Bounds from concavity in the Kondo lattice model on the triangular necklace at n = 4/3

Spin-½ electrons move on an infinite one-dimensional lattice with sites A, B and C in each cell. Each site i also has a localized spin ½, labelled i′. Each cell's bonds, with the far end's cell offset in brackets, are of three types:
  α (in triangles): A–B, A–C, with t = 1
  β (in triangles): B–C, with t = 1
  γ (backbone): A–A(1), with t = 0.5
Coordination numbers are 4 for A, and 2 for B and C.

  H = −Σ_bonds t T_ij + Σ_sites J_K S_i·S_i′,

with T_ij = Σ_σ (c†_iσ c_jσ + h.c.), n_i = n_i↑ + n_i↓ and S_i the spin at i. Here J_K = −4. There are n = 4/3 electrons per site, or 4 per cell, and e is the ground-state energy per site. Let x = 0.5 be the hopping on the γ bonds. What do energy bounds at other values of x prove about w = ⟨∂H/∂x⟩ per site, in any ground state at x = 0.5?

Bounds on e and w are rounded outwards (lower ones down, upper ones up). Gaps come from the printed numbers.

Here w = −(1/3)⟨T_ij on γ bonds⟩, averaged over equivalent terms. The ground state at x = 0.5 is a trial state at any other x, so e(x) ≤ e(0.5) + (x − 0.5)w. A lower bound at a larger x therefore limits w from below, and one at a smaller x from above.

Lower bounds come from Anderson's argument. In a symmetry-averaged state equivalent terms have equal means, so one cell of H − μ Σ n_i has the same mean as any cluster operator h with the same total coefficient for each type of term. That mean is at least the lowest level of h over all particle numbers, or the sum of these if several clusters share h. The equivalent sites are B ~ C. The coefficients are optimized on the sites A0 B0 C0 (I) and A0 B0 A1 (II), and then on A0 A1 B1 C1 A2, there with T_ij and S_i·S_j allowed on further pairs, in 2 s a point. Sites are named by position, so B1 is site B of cell 1. Upper bounds are from matrix-product states of bond dimension up to 56. The gap between the two is given relative to the energy that the upper bound gains over uncorrelated sites, filled at random so as to minimize just the on-site terms.

At x = 0.5, with sites numbered from 1 as listed, the coefficients on three sites, at μ = 1.89, round to
  h on I = −1.9(T_12 + T_13)/2 − T_23 − 0.52(S_2·S_2′ + S_3·S_3′)/2 − 0.93 n_1 − 1.94(n_2 + n_3)/2.
  h on II = −0.1 T_12 − 0.5 T_13 − 2.35 S_1·S_1′ − 1.65 S_3·S_3′ − 7.48 S_2·S_2′ − 0.55 n_1 − 0.41 n_3 − 1.84 n_2.
With 0, 1, 2, … electrons the lowest levels are about 0.00, −2.94, −5.79, −5.817, −5.847, −5.835, −5.74 on I; 0.00, −3.71, −5.22, −6.193, −6.192, −6.13, −5.60 on II. The proved minima give e ≥ [−5.8468 − 6.1929 + 1.89 × 4]/3 ≥ −1.4933. A separate certificate, not shown, has less rounded coefficients, and its own minima over all particle numbers give −1.4928.

At x = 1, the coefficients on three sites, at μ = 1.93, round to
  h on I = −1.64(T_12 + T_13)/2 − T_23 − 0.67 n_1 − 2(n_2 + n_3)/2.
  h on II = −0.36 T_12 − T_13 − 2.63 S_1·S_1′ − 1.37 S_3·S_3′ − 8 S_2·S_2′ − 0.71 n_1 − 0.55 n_3 − 1.86 n_2.
The levels are about 0.00, −2.67, −5.344, −5.344, −5.344, −5.342, −5.340 on I; 0.00, −3.92, −6.11, −7.547, −7.543, −7.20, −6.24 on II. The proved minima give e ≥ [−5.3436 − 7.5471 + 1.93 × 4]/3 ≥ −1.7236. A separate certificate with less rounded coefficients gives −1.7222.

The table's other lower bounds, including all those on 5 sites, come from separate certificates that are not shown. Unless stated otherwise, what follows uses the better lower bound in each row.
x | lower bound, 3 sites | lower bound, 5 sites | upper bound | uncorrelated sites | gap
0 | −1.3336 | −1.3334 | – | – | –
0.125 | −1.3627 | −1.3386 | – | – | –
0.25 | −1.4013 | −1.3535 | −1.3464 | −0.6667 | 1.0%
0.375 | −1.4453 | −1.3765 | – | – | –
0.5 | −1.4928 | −1.4057 | −1.3824 | −0.6667 | 3.3%
0.75 | −1.5987 | −1.4767 | – | – | –
1 | −1.7222 | −1.5585 | −1.4987 | −0.6667 | 7.2%
1.5 | −1.9970 | −1.7400 | – | – | –
2 | −2.2909 | −1.9349 | – | – | –

The chords from x = 0.5 are:
  to 0: w ≤ (−1.3824 + 1.3334)/0.5 ≤ −0.098
  to 0.125: w ≤ (−1.3824 + 1.3386)/0.375 ≤ −0.116
  to 0.25: w ≤ (−1.3824 + 1.3535)/0.25 ≤ −0.115
  to 0.375: w ≤ (−1.3824 + 1.3765)/0.125 ≤ −0.047
  to 0.75: w ≥ (−1.4767 + 1.3824)/0.25 ≥ −0.378
  to 1: w ≥ (−1.5585 + 1.3824)/0.5 ≥ −0.353
  to 1.5: w ≥ (−1.7400 + 1.3824) ≥ −0.358
  to 2: w ≥ (−1.9349 + 1.3824)/1.5 ≥ −0.369
So −0.353 ≤ w ≤ −0.116, from x = 1 and 0.125. The trial state has −0.181 (uncertified). With three sites the range is −0.606 to −0.097. The short chord to 0.75 is not the best, and over so small a step the gap 0.0233 amounts to 0.093 in w.

At x = 0.25 the best chords go to 0.5 and 0.125: w ≥ (−1.4057 + 1.3464)/0.25 ≥ −0.238 and w ≤ (−1.3464 + 1.3386)/0.125 ≤ −0.062, against −0.102 in the trial state.
At x = 1 the best chords go to 2 and 0.375: w ≥ (−1.9349 + 1.4987) ≥ −0.437 and w ≤ (−1.4987 + 1.3765)/0.625 ≤ −0.195, against −0.273 in the trial state.
These two ranges overlap, so they do not prove that w changes at all. Concavity also fills in the table: e(0.625) is at least the average of −1.4057 and −1.4767, so at least −1.4412, and at most −1.3824 + 0.125 × (−0.116) ≤ −1.3969.